Sums of squares for a spin-½ chain with XZX, XX and Z terms

Each site n ∈ ℤ has a spin ½, with Pauli matrices Xₙ, Yₙ, Zₙ, and

H = Σₙ [XₙZₙ₊₁Xₙ₊₂ + XₙXₙ₊₁ − 0.5 Zₙ].

Bound the ground-state energy per site, e, by writing H as a constant plus squares.

Bounds are rounded outwards (lower ones down, upper ones up), but values after ≈ are rounded to the nearest. Gaps come from the printed numbers.

Term by term, e ≥ −2.5. Anticommuting terms do better: (X₁Z₂X₃ + X₁X₂ − 0.5Z₁)² = 2.25, so e ≥ −1.5.

A square A†A has a nonnegative mean, and a Pauli string's lies in [−1, 1]. Write ≃ for equality once summed over translates.
A = 6 + 4iX₁Y₂ − 3Y₁Y₂ + 6X₂Z₃X₄ has A†A = 97 − 24Z₁ − 36Y₁Y₂ + 72X₂Z₃X₄ − 48X₁Z₂Z₃X₄ ≃ 97 − 24Z₁ − 36Y₁Y₂ + 72X₁Z₂X₃ − 48X₁Z₂Z₃X₄.
B = 6 − Z₂ − iX₁Y₂ + 4X₂X₃ + 3iX₂Y₃ + 5X₂Z₃X₄ has B†B = 88 − 12Z₂ − 24Z₃ + 2X₁X₂ + 48X₂X₃ + 6Y₂Y₃ + 30X₃X₄ + 8X₁Z₂X₃ + 60X₂Z₃X₄ + 10X₁Z₂Z₃X₄ ≃ 88 − 36Z₁ + 80X₁X₂ + 6Y₁Y₂ + 68X₁Z₂X₃ + 10X₁Z₂Z₃X₄.
The summand of H is then ≃ (1/480) A†A + (1/80) B†B − 125/96 − (1/40) X₁Z₂Z₃X₄, so e ≥ −125/96 − 1/40 = −637/480 ≈ −1.3271.

Matrix-product states of bond dimension χ give e ≤ −1.2656 (χ = 2), −1.2700 (χ = 4) and −1.2701 (χ = 8 to 32). From its unrounded means, the best has ⟨A†A⟩ = 15.57 and ⟨B†B⟩ = 0.81. With their weights these contribute 0.0324 + 0.0101 = 0.0425 to its excess of about 0.0570 over −637/480, and the leftover strings the rest. The best product state found has −1.0521, which puts the correlation energy at about 0.2180. Gaps to −1.2701 below are fractions of that.

A semidefinite program finds the best squares built from all strings, of limited length, in a window of sites, with leftover terms of H bounded by their size:

most factors | most sites spanned | window | strings | e ≥ | gap | time
1 | 1 | 4 | 13 | −2.086 | 374% | 0.02 s
1 | 1 | 12 | 37 | −2.078 | 371% | 0.03 s
2 | 2 | 4 | 40 | −1.310 | 18% | 0.02 s
2 | 2 | 10 | 112 | −1.283 | 5.9% | 0.09 s
2 | 3 | 6 | 100 | −1.2770 | 3.2% | 0.07 s
3 | 3 | 4 | 112 | −1.310 | 18% | 0.05 s
3 | 3 | 6 | 208 | −1.2752 | 2.3% | 0.5 s
2 | 3 | 10 | 184 | −1.2761 | 2.8% | 0.4 s
3 | 3 | 8 | 304 | −1.2733 | 1.5% | 3 s
3 | 4 | 6 | 397 | −1.2752 | 2.3% | 2 s

So −1.2733 ≤ e ≤ −1.2701. The lower bound comes from the row (3, 3, 8), by a separate certificate that is not printed.

uncertified mean | best row's optimum | trial state
XₙZₙ₊₁Xₙ₊₂ | −0.750 | −0.759
XₙXₙ₊₁ | −0.433 | −0.431
Zₙ | 0.181 | 0.160
YₙYₙ₊₁ | 0.128 | 0.075
XₙZₙ₊₁Zₙ₊₂Xₙ₊₃ | 0.416 | 0.422